A ring of 15 squares around 1/10 of a flux quantum

A B C D E
F ○ ○ ○ G
H I ○ ○ J
K L M N O

A flux f = 1/10 threads the hole ○, and the lettered unit squares are field-free, with Neumann walls. Bound the lowest eigenvalue λ₁ of the continuum magnetic Laplacian.

Bounds, including those on the difference between two levels, are rounded outwards (lower ones down, upper ones up). Gaps and that difference come from the printed bounds.

For an upper bound, let ψ have constant modulus, and let its phase change only across the strips from the hole to the outside: B, C, D, F, G, J, M and N of length 1; HI and IL of length 2. They cross at right angles in I, and add like resistors, to Σ1/length = 9, so λ₁ ≤ (π/5)²/(15×9) ≤ 0.00293.

From below, split ψ into its means on the squares and a remainder, which costs at least π². That gives 1/λ₁ ≤ 1/a + 1/π², where a is the lowest level of the squares' graph Laplacian, with the phase π/5 on LM. Less 0.00202, that matrix has these Gaussian pivots:

square | neighbours | diagonal | pivot
A | B F | 1.99798 | 1.998
B | A C | 1.99798 | 1.497
C | B D | 1.99798 | 1.330
D | C E | 1.99798 | 1.246
E | D G | 1.99798 | 1.196
F | A H | 1.99798 | 1.162
G | E J | 1.99798 | 1.137
H | F I K | 2.99798 | 2.119
I | H L | 1.99798 | 1.526
J | G O | 1.99798 | 1.108
K | H L | 1.99798 | 1.374
L | I K M | 2.99798 | 1.088
M | L N | 1.99798 | 1.079
N | M O | 1.99798 | 1.071
O | J N | 1.99798 | 4.6×10⁻⁵

All 15 are positive, so a > 0.00202 and λ₁ ≥ 0.00201. On Crouzeix–Raviart triangles of diameter h:

h | edges | Liu's bound | linear Ritz | gap/Ritz | time
1 | 104 | 0.00219 | 0.00258 | 15% | 10 ms
1/2 | 388 | 0.00228 | 0.00244 | 6.6% | 20 ms
1/4 | 1496 | 0.002325 | 0.002386 | 2.6% | 40 ms
1/8 | 5872 | 0.002342 | 0.002367 | 1.1% | 0.2 s

Given Liu's bound on a higher level, Lehmann–Goerisch with quartic elements encloses two.

f | graph bound | given | λ₁ | λ₂ | strips' bound
1/16 | 0.000789 | λ₃ ≥ 0.279 | 0.0009198 to 0.0009199 | 0.1950 to 0.1951 | π²/8640 ≤ 0.00115
1/10 | 0.00201 | λ₃ ≥ 0.293 | 0.002353 to 0.002354 | 0.1836 to 0.1837 | π²/3375 ≤ 0.00293
1/8 | 0.00314 | λ₃ ≥ 0.304 | 0.003676 to 0.003677 | 0.1752 to 0.1753 | π²/2160 ≤ 0.00457
1/4 | 0.0124 | λ₃ ≥ 0.364 | 0.01463 to 0.01465 | 0.1321 to 0.1322 | π²/540 ≤ 0.0183
3/8 | 0.0278 | λ₃ ≥ 0.428 | 0.03251 to 0.03252 | 0.09370 to 0.09371 | π²/240 ≤ 0.0412
7/16 | 0.0371 | λ₃ ≥ 0.455 | 0.04331 to 0.04332 | 0.07767 to 0.07768 | 49π²/8640 ≤ 0.0560
1/2 | 0.0437 | λ₃ ≥ 0.468 | 0.05063 to 0.05064 | 0.06860 to 0.06862 | π²/135 ≤ 0.0732

At f = 1/2 they avoid crossing by 0.0179 to 0.0180, and the lower quartic state has these probabilities, in percent and uncertified:

 7.8  5.2  2.3  0.5 <0.1
10.1    ○    ○    ○  0.5
12.2 12.4    ○    ○  2.4
12.9 12.1 10.0  7.0  4.6